The order of the low levels of HeH₃³⁺ (right-angled pyramid, R = 1.5 bohr)

Two electrons move in the continuum around fixed nuclei: H(1), H(2) and H(3) are each a distance R from He, in three perpendicular directions, where R = 1.5. In atomic units Ĥ = h₁ + h₂ + 1/r₁₂, with h = −∇²/2 − 2/r_He − 1/r_H(1) − 1/r_H(2) − 1/r_H(3). Energies omit the nuclear repulsion, 3·2/1.5 + 3·1/2.121 ≈ 5.414. The point group is C3v, with He at (0, 0, −0.52), H(1) at (1.22, 0, 0.35), H(2) at (−0.61, 1.06, 0.35) and H(3) at (−0.61, −1.06, 0.35). Levels are numbered 1¹A₁, 2¹A₁, … in each sector. How much of their order can be proved?

Bounds are rounded outwards (lower ones down, upper ones up). Gaps come from the printed numbers.

The states of h below −0.63 are counted by the eigenvalues above 1 of its Birman–Schwinger kernel. Expanding that in 2024 Sturmians, with a bound on the rest, shows that eigenvalue number 30 is at most 0.954, so there are only 29: 10×a₁ + 9×e + a₂. Gaussian orbitals |i⟩ approximate those, and 3×a₁ + 2×e more allow for correlation. Bounds on their residuals prove h ≥ Σ eᵢ|i⟩⟨i| − 0.63(1 − P), where P projects on all 36. These are the main ones used below, with their radius about the centre of charge, their mean inverse distance from each kind of centre (which shows where they sit) and their e:

orbital | √⟨r²⟩ | ⟨1/r_He⟩ | ⟨1/r_H(1)⟩ | e
1a₁ | 0.930 | 1.95 | 0.71 | −4.053
2a₁ | 1.52 | 0.96 | 0.73 | −2.409
1e | 1.59 | 0.72 | 0.77 | −2.366
3a₁ | 2.24 | 0.71 | 0.48 | −1.712
2e | 2.3 | 0.53 | 0.54 | −1.399
4a₁ | 2.6 | 0.48 | 0.47 | −1.304
3e | 2.5 | 0.49 | 0.46 | −1.281
5a₁ | 3.2 | 0.46 | 0.37 | −1.141
4e | 3.4 | 0.39 | 0.38 | −1.121

Without repulsion a configuration has its bare energy, the sum of its e. A state with an electron outside P is only known to lie above −4.053 − 0.63 = −4.683, a ceiling on every bound from these orbitals. Bazley's projection restores part of the repulsion: by Cauchy–Schwarz, 1/r₁₂ is at least the operator that is (Q r₁₂ Q)⁻¹ on a set Q of configurations and 0 elsewhere, so that replacement lowers every level. Here Q holds all 1296 products, and the true Ĥ in the same space gives upper bounds (63 s). Each gap is relative to the level's distance below the one-electron ion at −4.052.

level | leading configuration (uncertified) | its bare energy | lower | upper | gap
1¹A₁ | (1a₁)² 94% | −4.053 − 4.053 = −8.106 | −7.073 | −6.998 | 2.5%
1³A₁ | 1a₁ 2a₁ 98% | −4.053 − 2.409 = −6.462 | −5.875 | −5.859 | 0.89%
1³E | 1a₁ 1e 98% | −4.053 − 2.366 = −6.419 | −5.842 | −5.819 | 1.3%
1¹E | 1a₁ 1e 95% | −4.053 − 2.366 = −6.419 | −5.745 | −5.693 | 3.2%
2¹A₁ | 1a₁ 2a₁ 89% | −4.053 − 2.409 = −6.462 | −5.691 | −5.627 | 4.1%
2³A₁ | 1a₁ 3a₁ 96% | −4.053 − 1.712 = −5.765 | −5.269 | −5.254 | 1.2%
3¹A₁ | 1a₁ 3a₁ 88% | −4.053 − 1.712 = −5.765 | −5.204 | −5.166 | 3.4%
2³E | 1a₁ 2e 91% | −4.053 − 1.399 = −5.452 | −4.997 | −4.979 | 1.9%
2¹E | 1a₁ 2e 86% | −4.053 − 1.399 = −5.452 | −4.990 | −4.971 | 2.1%
3³A₁ | 1a₁ 4a₁ 89% | −4.053 − 1.304 = −5.357 | −4.955 | −4.943 | 1.3%
4¹A₁ | 1a₁ 4a₁ 89% | −4.053 − 1.304 = −5.357 | −4.938 | −4.918 | 2.3%
3³E | 1a₁ 3e 89% | −4.053 − 1.281 = −5.334 | −4.914 | −4.900 | 1.7%
3¹E | 1a₁ 3e 85% | −4.053 − 1.281 = −5.334 | −4.906 | −4.888 | 2.2%
4³E | 1a₁ 4e 91% | −4.053 − 1.121 = −5.174 | −4.845 | −4.824 | 2.7%
4³A₁ | 1a₁ 5a₁ 87% | −4.053 − 1.141 = −5.194 | −4.841 | −4.825 | 2.1%
4¹E | 1a₁ 4e 83% | −4.053 − 1.121 = −5.174 | −4.830 | −4.795 | 4.7%
5¹A₁ | 1a₁ 5a₁ 82% | −4.053 − 1.141 = −5.194 | −4.822 | −4.793 | 3.9%

The same calculation puts every other level at −4.687 or above, so exactly 5·1 + 4·2 + 4·3 + 4·6 = 49 states lie lower, counting each level's spin and spatial degeneracy. The proved order is 1¹A₁ < 1³A₁ < 1³E < 1¹E < 2¹A₁ < 2³A₁ < 3¹A₁ < {2³E, 2¹E} < 3³A₁ < 4¹A₁ < {3³E, 3¹E} < {4³E, 4³A₁, 4¹E, 5¹A₁}, with chains of overlapping enclosures in braces. Within braces, 4³E and 4³A₁ lie below 5¹A₁. Repulsion puts 1¹E below 2¹A₁, although 1a₁ 1e starts 0.043 above 1a₁ 2a₁.

Separate Temple–Lehmann bounds with correlated Gaussians narrow 1¹A₁ to [−7.0069047, −7.0068765], 1³A₁ to [−5.861218, −5.861013], 1³E to [−5.823226, −5.822994] and 2¹A₁ to [−5.6393, −5.6376].

Where one configuration makes up at least half of both a triplet and a singlet of the same symmetry, the best of these enclosures test Hund's rule. The means are those of the pure configuration in each spin:

configuration | levels | ⟨r₁₂⟩ | ⟨1/r₁₂⟩ | singlet − triplet | lower level
1a₁ 2a₁ | 1³A₁, 2¹A₁ | 1.84, 1.57 | 0.625, 0.901 | [0.221713, 0.223618] | triplet
1a₁ 1e | 1³E, 1¹E | 1.86, 1.61 | 0.620, 0.790 | [0.077994, 0.130226] | triplet
1a₁ 3a₁ | 2³A₁, 3¹A₁ | 2.17, 2.08 | 0.539, 0.673 | [0.050, 0.103] | triplet
1a₁ 2e | 2³E, 2¹E | 2.31, 2.28 | 0.506, 0.542 | [−0.011, 0.026] | undecided
1a₁ 4a₁ | 3³A₁, 4¹A₁ | 2.66, 2.64 | 0.447, 0.480 | [0.005, 0.037] | triplet
1a₁ 3e | 3³E, 3¹E | 2.53, 2.52 | 0.463, 0.490 | [−0.006, 0.026] | undecided
1a₁ 4e | 4³E, 4¹E | 3.29, 3.27 | 0.367, 0.404 | [−0.006, 0.050] | undecided
1a₁ 5a₁ | 4³A₁, 5¹A₁ | 3.15, 3.13 | 0.385, 0.431 | [0.003, 0.048] | triplet